Temple's bound for an excited level of H₈⁷⁺ as a piece of the square lattice

Nuclei 1–8, each of charge 1, are fixed in the xy plane at (0,1), (1,0), (1,1), (2,1), (3,1), (4,1), (4,2) and (5,1), in units of 1.2. An electron in ℝ³, at distances r₁, …, r₈ from them, has H = −½Δ − 1/r₁ − … − 1/r₈ in atomic units. We enclose the lowest level E that transforms like x under C₂h, about the centroid, from a trial function's mean ⟨H⟩ and variance σ².

Bounds are rounded outwards (lower ones down, upper ones up), and gaps come from the printed numbers. Each basis's ⟨H⟩ and Eckart's numerator are rounded up, and ρ and Eckart's denominator down.

The point group C₂h makes the sites within {1,8}, {2,7}, {3,6} and {4,5} equivalent. The distances, which the sums use unrounded, are
site | to 1 | to 2 | to 3 | to 4 | to 5 | to 6 | to 7 | to 8 | others' charge/distance, summed
1 | 0 | 1.70 | 1.2 | 2.4 | 3.6 | 4.8 | 4.95 | 6 | 2.69
2 | 1.70 | 0 | 1.2 | 1.70 | 2.68 | 3.79 | 4.33 | 4.95 | 3.08
3 | 1.2 | 1.2 | 0 | 1.2 | 2.4 | 3.6 | 3.79 | 4.8 | 3.67
4 | 2.4 | 1.70 | 1.2 | 0 | 1.2 | 2.4 | 2.68 | 3.6 | 3.74

All trial functions below have E's symmetry. If ρ is at most the next level of that symmetry, then ⟨(H−E)(H−ρ)⟩ ≥ 0, so E ≥ ⟨H⟩ − σ²/(ρ − ⟨H⟩) once ⟨H⟩ < ρ. Birman–Schwinger with N Sturmian shells on each of the 8 sites and a bounded tail certifies these floors under the first three such levels:
N | lowest | second | third | time
2 | −6.07 | −5.60 | −5.51 | 40 ms
4 | −4.46 | −3.47 | −3.38 | 40 ms
6 | −4.11 | −3.03 | −3.00 | 0.1 s
8 | −4.03 | −2.95 | −2.87 | 0.3 s
12 | −4.006 | −2.926 | −2.815 | 4.4 s
So take ρ = −2.93.

As a first trial function u, add up
3e^(−2.5rᵢ²) for i = 1, and its negative for i = 8;
e^(−0.3rᵢ²) + 5e^(−2.5rᵢ²) for i = 2, and its negative for i = 7;
2e^(−0.3rᵢ²) + 10e^(−2.5rᵢ²) for i = 3, and its negative for i = 6;
5e^(−0.3rᵢ²) + 5e^(−2.5rᵢ²) for i = 4, and its negative for i = 5.
With T = −½Δ and V = T − H, normalized u has ⟨T⟩ = 1.042, ⟨V⟩ = 4.905, ‖Tu‖² = 3.29, 2⟨Tu,Vu⟩ = 14.01 and ⟨V²⟩ = 26.88. So ⟨H⟩ is in [−3.864, −3.863] and σ² = ‖Hu‖² − ⟨H⟩² ≈ 3.29 − 14.01 + 26.88 − 14.93, from unrounded integrals, is at most 1.24, which gives E ≥ −3.864 − 1.24/0.933 ≥ −5.20.

Now give each site Gaussians with exponents 0.025×2.5ʲ, j = 0–32 for s, 0–16 for p, 0–7 for d and 2–5 for f, and keep their combinations of that symmetry; the interval integrals take 102 s. Temple uses the Ritz vector, and Lehmann's bound is Temple's maximized over the basis, which grows in j or in angular momentum, whichever gives the smaller σ². The split is the percentage of σ² within 0.08 of a site, from 0.08 to 0.8, and beyond 0.8 (uncertified).
basis | size | ⟨H⟩ | σ² ≤ | split | Temple | Lehmann | its gap/(−E)
s, j≤4 | 20 | −3.937 | 1.02 | 40/52/8 | −4.95 | −4.85 | 23%
s, j≤7 | 32 | −3.980 | 0.482 | 75/21/4 | −4.44 | −4.40 | 11%
s, j≤11 | 48 | −3.981 | 0.151 | 49/36/15 | −4.13 | −4.11 | 3.2%
sp, j≤11 | 144 | −3.9987 | 0.0764 | 95/4/1 | −4.071 | −4.068 | 1.7%
sp, j≤16 | 204 | −3.9987 | 0.0118 | 67/25/8 | −4.010 | −4.009 | 0.26%
sp, j≤21 | 224 | −3.99875 | 0.00487 | 21/59/20 | −4.0034 | −4.0026 | 0.096%
spd, j≤21 | 320 | −3.999044 | 0.000946 | 81/13/6 | −3.99993 | −3.99989 | 0.021%
spd, j≤26 | 340 | −3.999044 | 0.000269 | 35/45/20 | −3.99930 | −3.99926 | 0.0054%
spdf, j≤26 | 404 | −3.9990512 | 0.000118 | 70/21/9 | −3.999162 | −3.999152 | 0.0025%
spdf, j≤32 | 428 | −3.9990512 | 4.46×10⁻⁵ | 20/57/23 | −3.999093 | −3.999085 | 0.00085%
In the last row Temple's bound is 4.46×10⁻⁵/1.07 ≈ 4.2×10⁻⁵ under ⟨H⟩, and beats the Sturmian floor −4.006.

Raising the top exponent from 596 to 58208 divides σ² by 6.5 and lifts Temple's bound by 0.061, while the unrounded ⟨H⟩ moves by 4×10⁻⁶. A missing cusp costs variance in proportion to (charge × ψ)² at the site. The best ψ has |ψ| = 0.19 at {1,8}, |ψ| = 0.32 at {2,7}, |ψ| = 0.53 at {3,6} and |ψ| = 0.30 at {4,5}, which, counting every site, predicts shares of 7%, 20%, 55% and 18%; within 0.08 of the sites, the row sp, j≤11 has 7%, 20%, 55% and 18%.

Leaving out some of the 428 functions moves the two unrounded bounds as follows:
left out | ⟨H⟩ rises by | Lehmann falls by
j>11 | 4.6×10⁻⁶ | 0.066
exponents up to 0.0625 | 1.0×10⁻⁷ | 3.5×10⁻⁷
p | 0.00049 | 0.0096
d | 9.5×10⁻⁵ | 0.0011
f | 6.7×10⁻⁶ | 0.00010
those on {1,8} | 0.0022 | 0.011
those on {2,7} | 0.0079 | 0.011
those on {3,6} | 0.017 | 0.099
those on {4,5} | 0.0062 | 0.034

The second level's floor from N = 2, −5.60, is under E itself and can't serve as ρ. With ρ = −3.47 from N = 4, Temple's last gap would be 8.4×10⁻⁵ in place of 4.2×10⁻⁵. Lehmann's method with two levels under ρ = −2.82 gives E ≥ −3.999082. Its floor for the second level of this symmetry, with the second Ritz value, puts that level in [−2.92083, −2.92061], which is [1.07822, 1.07848] above E. By Eckart's inequality, at most (⟨H⟩ − E)/(ρ − E) ≤ 3.1×10⁻⁵/1.06 ≤ 3.0×10⁻⁵ of the last Ritz vector's squared norm lies outside the true state. Altogether −3.999082 ≤ E ≤ −3.9990512.